The Neumann gap of a polyomino of 21 squares

· · · · · A · · · ·
· · · B C D · · · ·
E · F G H I J · · ·
K L M N · · O P Q R
· · · S T · U · · ·

With ∂ψ/∂n = 0 on the boundary of these 21 unit squares, the continuum −∇² has λ₁ = 0. Bound λ₂. Where does the comparison with a graph lose?

Bounds are rounded outwards (lower ones down, upper ones up). Widths come from the printed bounds.

Let m be the mean of ψ on a square. Over adjacent pairs, Σ(m − m′)² ≤ ∫|∇ψ|², and the variance within the squares is at most ∫|∇ψ|²/π². Adding the variances between and within them gives 1/λ₂ ≤ 1/a + 1/π², where a is the gap of the squares' graph Laplacian.

Dropping BG, DI and MN leaves a tree. Join every pair of squares by its path. By Cauchy–Schwarz, 21/a is at most the largest total length of the paths through one link.

link | smaller side | sizes | each side's summed distances to it | total length
GH | EFGKLMNST | 9, 12 | 21, 33 | 9×12 + 12×21 + 9×33 = 657
HI | IJOPQRU | 7, 14 | 18, 38 | 7×14 + 14×18 + 7×38 = 616
IJ | JOPQRU | 6, 15 | 12, 52 | 6×15 + 15×12 + 6×52 = 582
JO | OPQRU | 5, 16 | 7, 67 | 5×16 + 16×7 + 5×67 = 527
FG | EFKLM | 5, 16 | 10, 51 | 5×16 + 16×10 + 5×51 = 495
FM | EKLM | 4, 17 | 6, 67 | 4×17 + 17×6 + 4×67 = 438
LM | EKL | 3, 18 | 3, 84 | 3×18 + 18×3 + 3×84 = 360
OP | PQR | 3, 18 | 3, 84 | 3×18 + 18×3 + 3×84 = 360
CH | ABCD | 4, 17 | 4, 55 | 4×17 + 17×4 + 4×55 = 356
GN | NST | 3, 18 | 3, 60 | 3×18 + 18×3 + 3×60 = 288
KL | EK | 2, 19 | 1, 102 | 2×19 + 19×1 + 2×102 = 261
PQ | QR | 2, 19 | 1, 102 | 2×19 + 19×1 + 2×102 = 261
NS | ST | 2, 19 | 1, 78 | 2×19 + 19×1 + 2×78 = 213
CD | AD | 2, 19 | 1, 73 | 2×19 + 19×1 + 2×73 = 203
EK | E | 1, 20 | 0, 121 | 20 + 121 = 141
QR | R | 1, 20 | 0, 121 | 20 + 121 = 141
ST | T | 1, 20 | 0, 97 | 20 + 97 = 117
AD | A | 1, 20 | 0, 92 | 20 + 92 = 112
OU | U | 1, 20 | 0, 89 | 20 + 89 = 109
BC | B | 1, 20 | 0, 75 | 20 + 75 = 95

So a ≥ 7/219 and λ₂ ≥ 0.0318. The full Laplacian has the diagonal (1, 2, 3, 3, 1, 2, 4, 3, 3, 2, 2, 2, 3, 3, 3, 2, 2, 1, 2, 1, 1). With 0.0617 taken off it, the pivots are 0.938, 1.94, 2.42, 1.46, 0.938, 1.94, 2.77, 1.82, 1.25, 1.14, 0.873, 0.792, 0.976, 0.364, 1.41, 1.23, 1.12, 0.049, −12.5, 1.02, 0.00050. Only S's is negative, so a > 0.0617 and λ₂ ≥ 0.0613. From above, try a bilinear ψ with these corner values:

  ·   ·   ·   ·   ·   2   2   ·   ·   ·   ·
  ·   ·   ·  −4  −3   1   2   ·   ·   ·   ·
−17 −17  −9  −7  −3   1   6  10   ·   ·   ·
−17 −16 −12  −9  −6   2  10  14  20  23  24
−17 −15 −13 −10 −11 −12  15  16  20  23  24
  ·   ·   · −11 −11 −11  17  16   ·   ·   ·

Summed from A to U, ∫|∇ψ|² = (4 + 60 + 96 + 94 + 4 + 76 + 112 + 238 + 300 + 192 + 16 + 58 + 60 + 76 + 120 + 160 + 54 + 6 + 4 + 4 + 10)/6 = 872/3, ∫ψ² = (112 + 678 + 84 + 268 + 10102 + 3118 + 1462 + 196 + 960 + 3696 + 9514 + 7084 + 4386 + 2950 + 6864 + 11104 + 16668 + 19884 + 4162 + 4558 + 9220)/36 = 58535/18 and ∫ψ = 0. Without its mean, ψ gives λ₂ ≤ 0.0894. On triangles of diameter h, Crouzeix–Raviart elements with Liu's correction, and conforming linear ones, give these lower and upper bounds:

h | edges | lower | upper | width/upper | time
1 | 145 | 0.0697 | 0.0897 | 22% | 8 ms
1/2 | 542 | 0.0747 | 0.0828 | 9.8% | 10 ms
1/4 | 2092 | 0.0770 | 0.0802 | 4.0% | 30 ms
1/8 | 8216 | 0.0779 | 0.0792 | 1.6% | 0.2 s (also bounding λ₃ to λ₆)

Test each step on an accurate normalized trial state, of energy 0.07855 (uncertified). Its Σ(m − m′)² is 0.0633, which is 81% of that energy. Its means carry 99.4% of the norm, and their Rayleigh quotient on the graph is 0.0637, against a ≈ 0.0617. The largest jumps in m are 0.10 at IJ, 0.095 at HI, 0.080 at JO and 0.080 at GH.